Ten s and d bosons between the U(5), O(6) and SU(3) limits: the lowest L = 8 level

In the interacting boson model of a nucleus, ten bosons occupy one s and five d states. With n_d the number of d bosons, d̃_m = (−1)^m d_(−m) and T_k = [d† × d̃] coupled to rank k,
H = −Q·Q + n_d², Q = d†s + s†d̃ − 0.8 (√7/2) T₂,
in units of the quadrupole strength. Bound E, the lowest energy with angular momentum L = 8.

After allowing for any numerical error, bounds are rounded outwards (lower ones down, upper ones up), and gaps come from the printed numbers. In the pair matrices, diagonal elements are rounded down, and the others away from zero.

Q = 0.2 Q′ + 0.8 Q″ mixes generators of O(6) and SU(3), so Q·Q = 0.2 Q′·Q′ + 0.8 Q″·Q″ − 0.28 T₂·T₂. In the labels σ of O(6) and τ of O(5), Q′·Q′ = σ(σ + 4) − τ(τ + 3), while Q″·Q″ = C/2 − 3L(L + 1)/8 with the SU(3) Casimir C = λ² + μ² + λμ + 3λ + 3μ, and T₂·T₂ = [4n_d(n_d + 5) − 4τ(τ + 3) + L(L + 1)]/14. So at L = 8, H = f − 0.2 σ(σ + 4) − 0.4 C, with f = 0.4 n_d + 1.08 n_d² + 0.12 τ(τ + 3) + 23.04, and E is at least the sum of the parts' minima. This L allows τ = 4, 5, 6, 7, 8, … with n_d = τ, τ + 2, …, and f is least at n_d = 4, τ = 4. With σ ≤ 10 and C ≤ 20·23 (at λ = 20, μ = 0), E ≥ 45.28 − 28 − 184 ≥ −166.72. The first two parts both conserve τ, and together are tridiagonal in n_d, since σ(σ + 4) = 10·14 − P†P with P = d̃·d̃ − s². At τ = 4 the diagonal is (23.28, 47.28, 83.12, 130.8) and the off-diagonal −0.2·(√780, √720, √204), with no eigenvalue below 22.02. Next, τ = 5 has none below 32.05, τ = 6 none below 44.74 and τ = 7 none below 60.14, nor do the remaining τ. So E ≥ 22.02 − 184 ≥ −161.98.

H is also a sum over 45 pairs, once one-body terms are shared among 9 partners. On the pair states (s², d²) of spin 0, (sd, d²) of spin 2 and d² of spin 4, the pair Hamiltonian, rounded so that its lowest eigenvalues can only fall, is [−1.1112, −4.4722; −4.4722, −0.4889], [−2.68, 2.9934; 2.9934, 2.2311] and 1.1111, with lowest eigenvalues ≥ −5.2831, −4.0962 and 1.1111. So E ≥ 45·(−5.2831) ≥ −237.74. Fixing ⟨L·L⟩ = 72 gives −142.77. That optimum is no state, since its unrounded moments give Var(n_d) ≈ −10.

Squares of one-body operators can't be negative, so they can be subtracted from H first, as can any multiple of L·L − 72, which vanishes in this sector. The best choice, rounded, is 0.56 (n_d − 5.89)² + 0.5107 (L·L − 72). The pair matrices become [−0.7258, −4.4722; −4.4722, 5.5654], [−1.9644, 2.9934; 2.9934, 5.2212] and −3.0486, with lowest eigenvalues ≥ −3.0479, −3.048 and −3.0486. So E ≥ 45·(−3.0486) ≥ −137.19. Unrounded, the bound is −137.16. Reoptimized, it falls to −141.97 without the squares in n_d, while any other one kind can be left out to these digits.

The lowest L = 8 states of the three symmetry limits, and diagonalization (86 states), give upper bounds. The relaxations' moments are uncertified.
source | bound on E | ⟨n_d⟩ | ⟨n_d²⟩ | ⟨Q·Q⟩
U(5) vibrator | ≤ −74.31 | 4.00 | 16.00 | 90.32
O(6) γ-soft rotor | ≤ −96.67 | 5.36 | 30.45 | 127.13
SU(3) rotor | ≤ −125.84 | 6.95 | 50.08 | 175.93
diagonalization | ≤ −136.01 | 5.84 | 35.71 | 171.73
with squares (30 ms) | ≥ −137.16 | 5.89 | 34.74 | 171.90
pairs and L·L (20 ms) | ≥ −142.77 | 6.23 | 28.39 | 171.16
So −137.16 ≤ E ≤ −136.01, with the lower bound from the unrounded squares, which aren't printed. Relative to the quadrupole energy 171.73, the gaps are 18% for the separate Casimirs, 15% for the tridiagonal bound, 3.9% for pairs with ⟨L·L⟩ fixed and 0.67% with squares.

Two lower bounds and the upper bound, for even L up to 8:
L | tridiagonal | with squares | E ≤
0 | −201.71 | −173.38 | −171.53
2 | −198.35 | −170.41 | −168.63
4 | −191.02 | −163.43 | −161.81
6 | −179.01 | −152.39 | −150.98
8 | −161.98 | −137.16 | −136.01
E(2) − E(0) lies between 1.12 and 4.75, and the ratio [E(4) − E(0)]/[E(2) − E(0)] between 2.09 and 8.68, which excludes a harmonic vibrator's 2.